Free energy of the spin-½ Heisenberg antiferromagnet on the king's-move lattice with two types of bond at T = 8

The infinite king's-move lattice has a site at each integer (x,y). Sites that differ by (1,0), (1,−1) or (1,1) share a bond of type 1, and those that differ by (0,1) share a bond of type 2. Each site has Pauli matrices σ = (X, Y, Z), and H is the sum of σᵢ·σⱼ over bonds of type 1 and (1/2) σᵢ·σⱼ over bonds of type 2. Bound f = −T ln tr e^(−H/T) per site.

Bounds are rounded outwards (lower ones down, upper ones up). Gaps and their scale Δ come from the printed numbers, and Δ is rounded up.

Cover the lattice with copies of a tile of N sites. The product of their Gibbs states gives Nf ≤ −T ln tr e^(−H_tile/T) + ⟨cut bonds⟩ (Gibbs–Bogoliubov). For a lower bound, put bonds related by H's symmetries in one class, and divide each coupling in the tile by the share of its class that the tiles keep. H is then the mean of that tiling's symmetric images, and as f is concave in H, Nf is at least the scaled tile's free energy.

The tile 1 = (0,0), 2 = (1,1), repeated by (1,0) and (0,2), has these levels.
total spin 0: −3
total spin 1: 1
The trace is e^(3/8) + 3e^(−1/8) ≈ 4.1025, and the cut bonds average zero, so f ≤ −5.6463. It lacks a class of bond, and so gives no lower bound.

The tile 1 = (0,0), 2 = (1,0), 3 = (0,1), repeated by (3,0) and (1,1), has these levels.
total spin 1/2: −7/2, −3/2
total spin 3/2: 5/2
The trace is 2e^(7/16) + 2e^(3/16) + 4e^(−5/16) ≈ 8.4366, so f ≤ −5.6868. Scaling 1–2, 1–3 by 3 and 2–3 by 6 makes the trace 2e^(2.3047) + 2e^(0.320) + 4e^(−21/16) ≈ 23.873, so f ≥ −8.4607.

The tile 1 = (0,0), 2 = (1,0), 3 = (0,1), 4 = (1,1), repeated by (2,0) and (0,2), has these levels.
total spin 0: −7, −3
total spin 1: −3, −1 (×2)
total spin 2: 5
The trace is e^(7/8) + 4e^(3/8) + 6e^(1/8) + 5e^(−5/8) ≈ 17.694, so f ≤ −5.7464. Scaling 1–2, 1–3, 2–4, 3–4 by 2 and 2–3, 1–4 by 4 makes the trace e^(3.0729) + 3e^(5/4) + 3e^(3/4) + e^(0.427) + 3e^(−1/4) + 5e^(−7/4) ≈ 43.164, so f ≥ −7.5301.

The tile 1 = (0,−1), 2 = (−1,0), 3 = (0,0), 4 = (1,0), 5 = (0,1), repeated by (5,0) and (2,1), has these levels.
total spin 1/2: −9, −6, −4, −2, 0
total spin 3/2: −3, 0, 1, 2
total spin 5/2: 7
The trace is 2e^(9/8) + 2e^(3/4) + 2e^(1/2) + 4e^(3/8) + 2e^(1/4) + … ≈ 37.226, so f ≤ −5.7872. Scaling 1–2, 1–3, 2–3, 1–4, 3–4, 2–5, 3–5, 4–5 by 5/2 makes the trace 2e^(45/16) + 2e^(15/8) + 2e^(5/4) + 4e^(15/16) + 2e^(5/8) + … ≈ 79.017, so f ≥ −6.9915.

These are the bounds from the tiles found to keep the most squared coupling, with times that leave out that search.
N | bonds kept | f ≥ | f ≤ | time
2 | 1 of 8 | – | −5.6463 | <0.01 s
3 | 3 of 12 | −8.4607 | −5.6868 | <0.01 s
4 | 6 of 16 | −7.5301 | −5.7464 | <0.01 s
5 | 8 of 20 | −6.9915 | −5.7872 | 0.01 s
6 | 11 of 24 | −6.8485 | −5.8105 | 0.02 s
7 | 14 of 28 | −6.7660 | −5.8269 | 0.02 s
8 | 17 of 32 | −6.6167 | −5.8627 | 0.03 s
9 | 20 of 36 | −6.5942 | −5.8698 | 0.07 s
10 | 23 of 40 | −6.5514 | −5.8778 | 0.1 s
11 | 26 of 44 | −6.5054 | −5.8970 | 0.6 s
12 | 30 of 48 | −6.4774 | −5.9013 | 3 s

Now order the sites by y, then x. Give each a shield, a few earlier sites, and let h be its bonds to earlier sites. By strong subadditivity, f is at least the mean over sites of ⟨h⟩ − T[S(site and shield) − S(shield)]. Each term alone is at least −T ln λmax(R), where R is e^(−h/T) traced over the site.
(0,0) has the earlier neighbours (−1,0), (1,−1), (0,−1), (−1,−1), and R has eigenvalues 2.013 (×2), 2.080 (×6), 2.187 (×3), 2.3253 (×5). Its shield then grows by (2,−1), (−2,0).
So −8 ln(2.3253) gives f ≥ −6.76. The Markov entropy decomposition instead minimizes that mean over density matrices that agree wherever their images under H's symmetries overlap, with shields grown to k sites. Its gap to the best tiling's f ≤ −5.9013 is given relative to Δ = 0.591, the most that the best lower bound lets f lie below −T ln 2.
k | unknown averages | f ≥ | gap/Δ | time
4 | 24 | −6.2793 | 64% | 0.1 s
5 | 93 | −6.2317 | 56% | 0.6 s
6 | 296 | −6.1355 | 40% | 4 s

These are some uncertified averages in the density matrices that attain those bounds, with a dash where none of them holds the sites.
average | k = 4 | k = 5 | k = 6
⟨XX⟩ on (0,0), (1,0) | −0.135 | −0.116 | −0.122
⟨XX⟩ on (0,0), (1,−1) | −0.174 | −0.171 | −0.136
⟨XX⟩ on (0,0), (0,1) | 0.014 | 0.017 | −6×10⁻⁵
⟨ZZ⟩ on (0,0), (2,−1) | 0.239 | 0.033 | 0.064
⟨ZZ⟩ on (−1,0), (2,−1) | – | −0.169 | −0.176
⟨ZZ⟩ on (1,−1), (−1,−1) | 0.265 | 0.330 | 0.062
⟨ZZ⟩ on (−1,−1), (2,−1) | – | −0.132 | −0.160

For comparison, the high-temperature series −T ln 2 − (39/8)T⁻¹ + (23/8)T⁻² + (85/64)T⁻³ is no bound. It is set beside the bounds on f here.
T | k = 5 ≥ | tiles ≤ | series
32 | −22.359 | −22.273 | −22.330
16 | −11.442 | −11.273 | −11.383
8 | −6.232 | −5.901 | −6.107
4 | −4.106 | −3.446 | −3.791
2 | −3.745 | −2.590 | −2.939